Two protons and three neutrons in the 0f7/2 shell with J = 0 and J = 1 pairing: bounds on the lowest T = 1/2 level

Two protons and three neutrons occupy one j = 7/2 orbit, a finite basis of 16 states, as in the simplest model of ⁴⁵Ti on a ⁴⁰Ca core. In MeV,
H = −n₀ − 0.5 n₁,
where n_J counts the pairs of angular momentum J = 0, …, 7 (isospin 1 for even J, 0 for odd). Bound E, the lowest of the 82 levels with isospin T = 1/2 and any total spin I.

Bounds are rounded outwards (lower ones down, upper ones up). Gaps and percentages come from the printed numbers.

⟨H⟩ depends only on the mean n_J ≥ 0, so minimizing it under any conditions that every state obeys bounds E from below. There are 5·4/2 = 10 pairs, so E ≥ 10·(−1) = −10. Written as a sum over pairs, T² fixes Y = n₀ + n₂ + n₄ + n₆ at T(T + 1)/2 + 3·5·3/8 = 6. These sum rules give −8.00, at n₀ = 6 and n₁ = 4.

The square of the rank-k multipole operator (k = 1, …, 7) can't be negative. Recoupled into pairs, it is G_k = 5 + 2 Σ R_k(J) n_J ≥ 0, with R_k(J) = −8(−1)^J{7/2 7/2 J; 7/2 7/2 k} (a 6j symbol). The isovector one (k ≥ 1) is G′_k = 15 + 2 (Σ_(J even) − 3 Σ_(J odd)) R_k(J) n_J ≥ 0. The SO(5) quasi-spin Casimir gives n₀ = [(5 − v)(17 − v)/4 + t(t + 1) − 3/4]/8 at seniority v and reduced isospin t. State counting allows (v, t) = (1, 1/2), (3, 3/2), (3, 1/2) and (5, 1/2), with n₀ = 2, 5/4, 7/8 and 0, so n₀ ≤ 2.

Of these 15 inequalities the minimum violates six. Each step imposes the violated one that raises the bound most. Only the closest runners-up are named, and bounds come from the unrounded minima.
1. Imposing n₀ ≤ 2 gives E ≥ −4.00, at n₀ = 2, n₁ = 4 and n₂ = 4. In its place, G₃ (which was −12) would give −4.69, G₅ (which was −7.4) would give −5.58 and G₁ (which was −14) would give −5.71.
2. G′₇ = 15 − (12870 n₀ + 30030 n₁ + 6006 n₂ + 8190 n₃ + 910 n₄ + 630 n₅ + 30 n₆ + 6 n₇)/6435 is −11.4 there. Imposing G′₇ ≥ 0 gives E ≥ −3.18, at n₀ = 2, n₁ ≈ 2.35, n₆ = 4 and n₇ ≈ 1.65. In its place, G₁ (which was −13) would give −3.45 and G₃ (which was −4.3) would give −3.89.
3. G₃ = 5 − (462 n₀ + 286 n₁ + 22 n₂ − 186 n₃ − 202 n₄ + 6 n₅ + 238 n₆ − 98 n₇)/231 is −5.3 there. Imposing G₃ ≥ 0 gives E ≥ −3.14, at n₀ = 2, n₁ ≈ 2.27, n₄ ≈ 2.73, n₆ ≈ 1.27 and n₇ ≈ 1.73. In its place, G₅ (which was −0.16) would give −3.18.
4. G₁ = 5 − (126 n₀ + 118 n₁ + 102 n₂ + 78 n₃ + 46 n₄ + 6 n₅ − 42 n₆ − 98 n₇)/63 is −1.7 there. Imposing G₁ ≥ 0 gives E ≥ −2.96, at n₀ = 2, n₁ ≈ 1.90, n₄ ≈ 2.41, n₆ ≈ 1.59 and n₇ ≈ 2.10. In its place, G₅ (which was −1.9) would give −3.07.
5. G₅ = 5 − (6006 n₀ + 286 n₁ − 3146 n₂ + 78 n₃ + 2678 n₄ − 2178 n₅ + 742 n₆ − 98 n₇)/3003 is −1.65 there. Imposing G₅ ≥ 0 gives E ≥ −2.80, at n₀ = 2, n₁ ≈ 1.60, n₂ ≈ 0.895, n₄ ≈ 1.70, n₆ ≈ 1.40 and n₇ ≈ 2.40.
Now all 15 hold, and G′₇ is no longer tight. The linear program's multipliers give a certificate, in which no term after the first is negative in this sector. Using Σ n_J = 10,
H = −4297/1536 + (11/48) n₃ + (13/96) n₅ + (47/96) (2 − n₀) + (77/768) G₃ + (3/32) G₁ + (143/1536) G₅ + (49/192) (Y − 6) ≥ −4297/1536.
Leaving out one group at a time, the linear program falls to −3.18 without the odd-rank G_k and to −3.05 without seniority, and can spare the G′_k or the even-rank G_k.

Trial states in this sector bound E from above. The one of seniority 1, with n_J ≈ 2.00, 0.33, 0.74, 0.78, 1.33, 1.22, 1.93, 1.67, gives E ≤ −2.16. The best T = 1/2 vector in 133 determinants (30 ms), with n_J ≈ 1.96, 0.48, 0.86, 0.57, 1.42, 1.09, 1.76, 1.86, gives E ≤ −2.20. The best vector's excess of 0.60 MeV over −2.80 comes from the certificate's terms (multiplier times value in the unrounded state), led by (13/96)·1.09 for n₅ (25%), (11/48)·0.569 for n₃ (22%), (77/768)·1.04 for G₃ (17%), (143/1536)·1.08 for G₅ (17%) and (3/32)·1.00 for G₁ (16%).

For O of the form a†a†a† (T1) or a†a†a (T2), the three-body terms of O†O + OO† ≥ 0 cancel, which leaves 37 matrix conditions on the n_J, of size ≤ 8. Step 5 violates twelve, above all T2 at rank 3/2 and isospin 1/2. That one implies −56 n₀ − 83 n₁ + 117 n₂ + 68 n₃ + 2 n₄ + 138 n₅ − 12 n₆ − 7 n₇ ≥ 0, where step 5 has −170, and this cut alone gives −2.60. With all 37, a minimum (uncertified) has n_J ≈ 2.00, 1.10, 1.28, 0.00, 1.54, 0.62, 1.18, 2.28.
conditions | E ≥ | gap | time
sum rules | −8.00 | 319% | <1 ms
linear program | −2.80 | 33% | 2 ms
+ T1 | −2.80 | 33% | 30 ms
+ T2 | −2.55 | 19% | 70 ms
Gaps to the upper bound are shares of the 1.82 MeV of binding below −0.38, the mean energy of all T = 1/2 states. So −2.55 ≤ E ≤ −2.20 MeV, with the lower bound from the T2 row, whose own certificate isn't printed.

At fixed I, Σ J(J + 1) n_J is fixed too, and each spin gets its own two lower bounds and upper bound. Here are eight of them.
I | levels | linear program | + T1, T2 | E ≤
1/2 | 3 | −2.13 | −1.77 | −1.05
3/2 | 6 | −2.38 | −2.02 | −1.50
5/2 | 8 | −2.36 | −1.99 | −1.59
7/2 | 10 | −2.71 | −2.46 | −2.20
9/2 | 10 | −2.27 | −1.90 | −1.48
11/2 | 10 | −2.21 | −1.84 | −1.46
13/2 | 9 | −1.84 | −1.50 | −1.05
15/2 | 8 | −2.04 | −1.67 | −1.39
The lowest T = 1/2 level lies at or below −2.20. Run on all 14 possible spins, listed or not, the linear program leaves 3/2 ≤ I ≤ 11/2 for it, the least bound among the rest being −2.13 at I = 1/2. Adding T1 and T2 proves that I = 7/2, the least bound among the rest being −2.02 at I = 3/2. The least of all the spins' bounds, at I = 7/2, sharpens the result to E ≥ −2.46 MeV.